Is there a gap in a qutrit chain with the moves 01 ↔ 10 and 12 ↔ 21?

Each site of an infinite chain has the states |0⟩, |1⟩, |2⟩, and H = Σhᵢ, where hᵢ acts on 2 consecutive sites as P₁ + P₂ + 2P₃, with orthogonal projectors on
P₁: 3|01⟩ + |10⟩
P₂: |12⟩ − |21⟩
P₃: the span of |20⟩, |22⟩
Bound Δ, the infimum of the positive spectrum over all finite defects and domain walls between zero-energy states.

Lower bounds on the levels εₘ are rounded down.

The moves conserve the counts N(1) and N(2). Up to period 3, the repeating patterns on which no term acts are 0 and 1.

On 3 sites, h₁+h₂ splits the strings on which it acts into connected classes:
001 010 100 (and 1 more with this spectrum): [[9,3,0], [3,10,3], [0,3,1]]/10, eigenvalues 0, 7/10, 13/10
012 021 102: [[14,−5,3], [−5,5,0], [3,0,1]]/10, characteristic polynomial x(20x² − 40x + 11), eigenvalues 0, (10 − 3√5)/10, (10 + 3√5)/10
020 (and 3 more with this spectrum): 2
112 121 211: [[1,−1,0], [−1,2,−1], [0,−1,1]]/2, eigenvalues 0, 1/2, 3/2
120 201 210: [[25,0,−5], [0,29,3], [−5,3,6]]/10, characteristic polynomial 20x³ − 120x² + 203x − 68, eigenvalues 0.442, 2.61, 2.95
122 212 221: [[5,−1,0], [−1,2,−1], [0,−1,5]]/2, characteristic polynomial (2x − 5)(2x² − 7x + 4), eigenvalues (7 − √17)/4, 5/2, (7 + √17)/4
220 (and 1 more with this spectrum): 4

Lower bounds. Let εₘ be the least nonzero level of m consecutive terms with open ends. Terms more than 1 apart commute, so their products are ≥ 0, and ‖h‖ ≤ 2. Squaring the block and adding its translates, as Knabe did, then gives Δ ≥ (mεₘ − 2)/(m − 1), which no length below makes positive. A semidefinite program also looks for a γ for which H² − γH splits into positive m-term pieces and positive distant products, so Δ ≥ γ.
m | largest matrix | εₘ ≥ | in the class of | unknowns in the program | γ | seconds
2 | 3 | 0.3291 | 012 | 4 | fails (≈ −0.11) | 0.03
3 | 6 | 0.1872 | 1120 | 30 | fails (≈ −0.0016) | 0.06
4 | 10 | 0.0997 | 11120 | 170 | none | 0.1
5 | 20 | 0.0611 | 111120 | – | not run | 0.1
6 | 35 | 0.0410 | 1111120 | – | not run | 0.3
7 | 70 | 0.0294 | 11111120 | – | not run | 0.4

Upper bounds. H maps a finite defect in such patterns only to other shapes and positions of it, and any positive level among these is at least Δ (z is the Bloch phase per step, tried at ±1). A search of hundreds of defects for low levels gave these examples:
- …000 1 000… only hops, in steps of 1. On it 10H = 10 + 3z + 3z⁻¹. At z = −1 this is 2/5.
- …111 2 111… only hops, in steps of 1. On it 2H = 2 − z − z⁻¹. Its rank is 0 at z = 1 but 1 at z = −1. So a band rises continuously from zero, as about 0.50 times the squared change in wave number.

Hence Δ = 0, and no block of any length could give a positive bound.